Closed-walk bounds for the Γ-matrix Kitaev model on the anisotropic triangular lattice, K = (3, 2)

Eight-level systems, each with seven anticommuting Hermitian matrices Γ that square to 1, sit on the infinite anisotropic triangular lattice. Its 2D cell has one site (A), and A(0,1) is A shifted by (0,1) cells. Each cell's three bonds form two symmetry classes:
class 1, K₁ = 3: A–A(0,1), A–A(1,−1) (making a connected net)
class 2, K₂ = 2: A–A(1,0) (making chains)
A site uses a different Γ for each of its bonds in H = Σ K ΓᵢΓⱼ. Bound the ground-state energy per site, e, without assuming a flux sector.

Bounds are rounded outwards (lower ones down, upper ones up). Gaps come from the printed bounds.

Kitaev's mapping turns H into free Majorana fermions with conserved bond signs uᵢⱼ = −uⱼᵢ = ±1. For the best signs, e = −⟨|ε|⟩/2, averaged over the eigenvalues ε of Mᵢⱼ = iKuᵢⱼ. Row sums show |ε| ≤ 16. The moments μₙ = ⟨εⁿ⟩ count closed walks, and odd loops cancel against their reverses. Let w₁, w₂ be the mean product of iu around these loops, from −1 (π flux) to 1:
w₁: A–A(0,1)–A(1,0)–A(1,−1), one square a cell
w₂: A–A(1,0)–A(1,1)–A(0,1), two squares a cell
With ΣK² = 44 at A,
  μ₂ = 44
  μ₄ = 3516 + 648w₁ + 576w₂
  μ₆ = 334136 + 132192w₁ + 121824w₂ + 63720v
where −1 ≤ v ≤ 1 averages the 15 further loops a cell that 6 steps can trace.

Cauchy–Schwarz gives e ≥ −√μ₂/2 ≥ −3.3167. An even polynomial that touches t = |ε| from above at 6 and 9 uses more:
  813564 + 47223t² − 288t⁴ + t⁶ − 364500t = (t − 6)²(t − 9)²(279 + 30t + t²) ≥ 0.
Averaging gives 364500⟨|ε|⟩ ≤ 2212904 − 54432w₁ − 44064w₂ + 63720v, which is at most 2375120, at w₁ = −1, w₂ = −1 and v = 1. So e ≥ −59378/18225 > −3.2581.

For a trial sector, take u = 1 along each bond as listed, but −1 on A–A(0,1) and A(0,1)–A(1,1), repeated by (1,0) and (1,−2). Then w₁ = −1 and w₂ = −1, and this sector has μ₄ = 2292 and μ₆ = 136064. Hölder's inequality gives e ≤ −√(μ₂³/μ₄)/2 ≤ −3.0481, and polynomials under |ε| of degree 8 and 60 give −3.2182 and −3.2408. An uncertified band sum is −3.2409.

Any even polynomial above |ε| on [0, 16] bounds e from below once every loop is given its worst flux. A linear program picks one of each degree, and Sturm's theorem checks it. The last two columns describe the uncertified optimum, and like the gap they use the loop relations.
degree | loop types | e ≥ | with loop relations | relative gap to −3.2408 | touches at t | w₁, w₂
2 | 0 | −3.3167 | −3.3167 | 2.3% | 6.6 | –
4 | 2 | −3.2901 | −3.2901 | 1.5% | 6.5, 16.0 | −1, −1
6 | 9 | −3.2580 | −3.2452 | 0.14% | 5.5, 8.3 | −1, −1
8 | 60 | −3.2580 | −3.2442 | 0.10% | 5.4, 8.2, 16.0 | −1, −1
The 1420 loop relations at degree 8 are among the linear inequalities that follow when two loops' signs fix that of a third.

The best lower bound is the table's entry for degree 8 with loop relations, from a separate polynomial that isn't printed. So −3.2442 ≤ e ≤ −3.2408. At degree 8 with the loop relations, w₁ ≥ −0.96 would force e ≥ −3.2397, so over 98% of those squares have π flux; and w₂ ≥ −0.96 would force e ≥ −3.2406, so over 98% of those squares have π flux.